Three protons and six neutrons in the 0f7/2 shell with a Gaussian force: bounds on the lowest I = 3/2, T = 3/2 level

Three protons and six neutrons occupy one j = 7/2 orbit, a finite basis of 16 states, as in the simplest model of ⁴⁹V on a ⁴⁰Ca core. In MeV,
H = −2 n₀ − 0.86 n₁ − 1.14 n₂ − 1.54 n₃ − 0.11 n₄ − 2.29 n₅ + 0.96 n₆ − 4.69 n₇,
where n_J counts the pairs of angular momentum J = 0, …, 7 (isospin 1 for even J, 0 for odd). The pair energies come, scaled and rounded, from an attraction ∝ exp(−r²/μ²) in even partial waves, and a repulsion half as strong in odd ones, with μ = 2 in units of the oscillator length. Bound E, the lowest of the nine levels with total spin I = 3/2 and isospin T = 3/2.

Bounds are rounded outwards (lower ones down, upper ones up), and the certificate's collected terms down. Gaps and percentages come from the printed numbers.

⟨H⟩ depends only on the mean n_J ≥ 0, so minimizing it under any conditions that every state obeys bounds E from below. There are 9·8/2 = 36 pairs, so E ≥ 36·(−4.69) = −168.84. Written as a sum over pairs, T² fixes Y = n₀ + n₂ + n₄ + n₆ at T(T + 1)/2 + 3·9·7/8 = 51/2. Likewise I² fixes X = 2 n₁ + 6 n₂ + 12 n₃ + 20 n₄ + 30 n₅ + 42 n₆ + 56 n₇ at I(I + 1) + 9·7·j(j + 1) = 15/4 + 3969/4 = 996. These sum rules give −71.50, at n₀ = 221/14, n₆ = 68/7 and n₇ = 21/2.

The square of the rank-k multipole operator (k = 2, …, 7) can't be negative. Recoupled into pairs, it is G_k = 9 + 2 Σ R_k(J) n_J ≥ 0, with R_k(J) = −8(−1)^J{7/2 7/2 J; 7/2 7/2 k} (a 6j symbol). The isovector one (k ≥ 1) is G′_k = 27 + 2 (Σ_(J even) − 3 Σ_(J odd)) R_k(J) n_J ≥ 0. The seven holes form pairs too. In a channel of w = 2J + 1 (singlet) or 3(2J + 1) (triplet) states, reordering the operators counts h_J = n_J + w(1 − 2·9/16) ≥ 0 of them, so n₀ ≥ 3/8, n₁ ≥ 3/8, n₂ ≥ 15/8, n₃ ≥ 7/8, n₄ ≥ 27/8, n₅ ≥ 11/8, n₆ ≥ 39/8 and n₇ ≥ 15/8. The SO(5) quasi-spin Casimir gives n₀ = [(9 − v)(13 − v)/4 + t(t + 1) − 15/4]/8 at seniority v and reduced isospin t. State counting allows (v, t) = (3, 3/2), (3, 1/2), (5, 3/2) and (5, 1/2), with n₀ = 15/8, 3/2, 1 and 5/8, so 5/8 ≤ n₀ ≤ 15/8.

Of these 23 inequalities the minimum violates 13. Each step imposes the violated one that raises the bound most. Only the closest runners-up are named, and bounds come from the unrounded minima.
1. G′₁ = 27 − (126 n₀ − 354 n₁ + 102 n₂ − 234 n₃ + 46 n₄ − 18 n₅ − 42 n₆ + 294 n₇)/63 is −47.1 there. Imposing G′₁ ≥ 0 gives E ≥ −45.27, at n₀ ≈ 11.37, n₁ ≈ 3.43, n₆ ≈ 14.13 and n₇ ≈ 7.07. In its place, G₇ (which was −23) would give −58.93, n₀ ≤ 15/8 would give −64.40 and n₅ ≥ 11/8 would give −65.68.
2. Imposing n₀ ≤ 15/8 gives E ≥ −40.43, at n₀ = 15/8, n₁ ≈ 3.43, n₂ = 709/64, n₆ = 803/64 and n₇ ≈ 7.07. In its place, G₃ (which was −30) would give −40.72, G₇ (which was −8.5) would give −40.80 and G₅ (which was −17) would give −42.57.
3. Imposing n₅ ≥ 11/8 gives E ≥ −39.67, at n₀ = 15/8, n₁ ≈ 2.77, n₂ = 709/64, n₅ = 11/8, n₆ = 803/64 and n₇ ≈ 6.35. In its place, n₄ ≥ 27/8 would give −39.71.
4. Imposing n₄ ≥ 27/8 gives E ≥ −38.95, at n₀ = 15/8, n₁ ≈ 2.77, n₂ = 577/64, n₄ = 27/8, n₅ = 11/8, n₆ = 719/64 and n₇ ≈ 6.35. In its place, G₃ (which was −9.5) would give −38.99.
5. G₃ = 9 − (462 n₀ + 286 n₁ + 22 n₂ − 186 n₃ − 202 n₄ + 6 n₅ + 238 n₆ − 98 n₇)/231 is −5.00 there. Imposing G₃ ≥ 0 gives E ≥ −38.86, at n₀ = 15/8, n₁ ≈ 0.422, n₂ = 577/64, n₃ ≈ 2.88, n₄ = 27/8, n₅ = 11/8, n₆ = 719/64 and n₇ ≈ 5.82. In its place, n₃ ≥ 7/8 would give −38.92.
6. G₇ = 9 − (12870 n₀ − 10010 n₁ + 6006 n₂ − 2730 n₃ + 910 n₄ − 210 n₅ + 30 n₆ − 2 n₇)/6435 is −1.77 there. Imposing G₇ ≥ 0 gives E ≥ −38.55, at n₀ = 15/8, n₁ = 139/96, n₂ ≈ 8.01, n₃ = 13/8, n₄ ≈ 5.01, n₅ = 11/8, n₆ = 763/72 and n₇ = 581/96. In its place, G₄ (which was −0.16) would give −38.85.
Now all 23 hold, and n₄ ≥ 27/8 is no longer tight. For a certificate, subtract the conditions with rounded multipliers, collect terms, and give all 36 pairs the lowest coefficient:
H ≥ H − 0.4939 G′₁ − 0.1368 (15/8 − n₀) − 0.6467 h₅ − 0.1028 G₃ − 0.1769 G₇ − 3.517 (Y − 51/2) − 0.02508 (X − 996)
≥ 99.4432 − 3.8330 n₀ − 3.8334 n₁ − 3.8330 n₂ − 3.8333 n₃ − 3.8329 n₄ − 3.8334 n₅ − 3.8329 n₆ − 3.8333 n₇
≥ 99.4432 − 36·3.8334 ≥ −38.56. The unrounded certificate, which isn't printed, proves the stronger −38.55.
Leaving out one group at a time, the linear program falls to −47.40 without the G′_k, to −39.44 without the hole pairs, to −38.92 without the odd-rank G_k and to −38.73 without seniority, and can spare the even-rank G_k.

Trial states in this sector bound E from above. One of greatest G₂, with n_J ≈ 1.23, 1.17, 6.45, 2.31, 7.39, 1.98, 10.43, 5.03, gives E ≤ −33.32. The best I = 3/2, T = 3/2 vector in 128 determinants (40 ms), with n_J ≈ 1.45, 1.12, 5.79, 2.27, 8.18, 2.04, 10.08, 5.07, gives E ≤ −33.63. The best vector's excess of 4.93 MeV over −38.56 comes from the certificate's terms (multiplier times value in the unrounded state), led by 0.4939·7.14 for G′₁ (72%), 0.1028·4.84 for G₃ (10%), 0.6467·0.665 for h₅ (9%) and 0.1769·2.26 for G₇ (8%).

For O of the form a†a†a† (T1) or a†a†a (T2), the three-body terms of O†O + OO† ≥ 0 cancel, which leaves 37 matrix conditions on the n_J, of size ≤ 8. Step 6 violates 17, above all T2 at rank 1/2 and isospin 1/2. That one implies −100 n₀ − 51 n₁ − 7 n₂ + 60 n₃ + 128 n₄ + 19 n₅ − 82 n₆ + 41 n₇ ≥ 0, where step 6 has −173, and this cut alone gives −38.36. With all 37, a minimum (uncertified) has n_J ≈ 1.88, 1.14, 6.38, 2.24, 6.89, 1.67, 10.36, 5.46.
conditions | E ≥ | gap | time
sum rules | −71.50 | 712% | <1 ms
linear program | −38.55 | 92% | 1 ms
+ T1 | −37.92 | 81% | 20 ms
+ T2 | −35.67 | 38% | 50 ms
Gaps to the upper bound are shares of the 5.32 MeV of binding below −28.31, the mean energy of all T = 3/2 states. So −35.67 ≤ E ≤ −33.63 MeV, with the lower bound from the T2 row, whose own certificate isn't printed.

Adding ⟨H⟩ ≤ −33.63 and extremizing each n_J encloses its mean in the true lowest state.
J | linear program | + T1, T2
0 | 0.62 to 1.88 | 0.62 to 1.88
1 | 0.37 to 2.68 | 0.46 to 1.95
2 | 3.40 to 10.41 | 4.34 to 8.11
3 | 0.87 to 3.81 | 0.97 to 3.19
4 | 3.48 to 14.55 | 6.04 to 11.75
5 | 1.37 to 5.46 | 1.39 to 3.50
6 | 6.69 to 12.02 | 8.24 to 10.97
7 | 3.79 to 6.20 | 4.51 to 5.48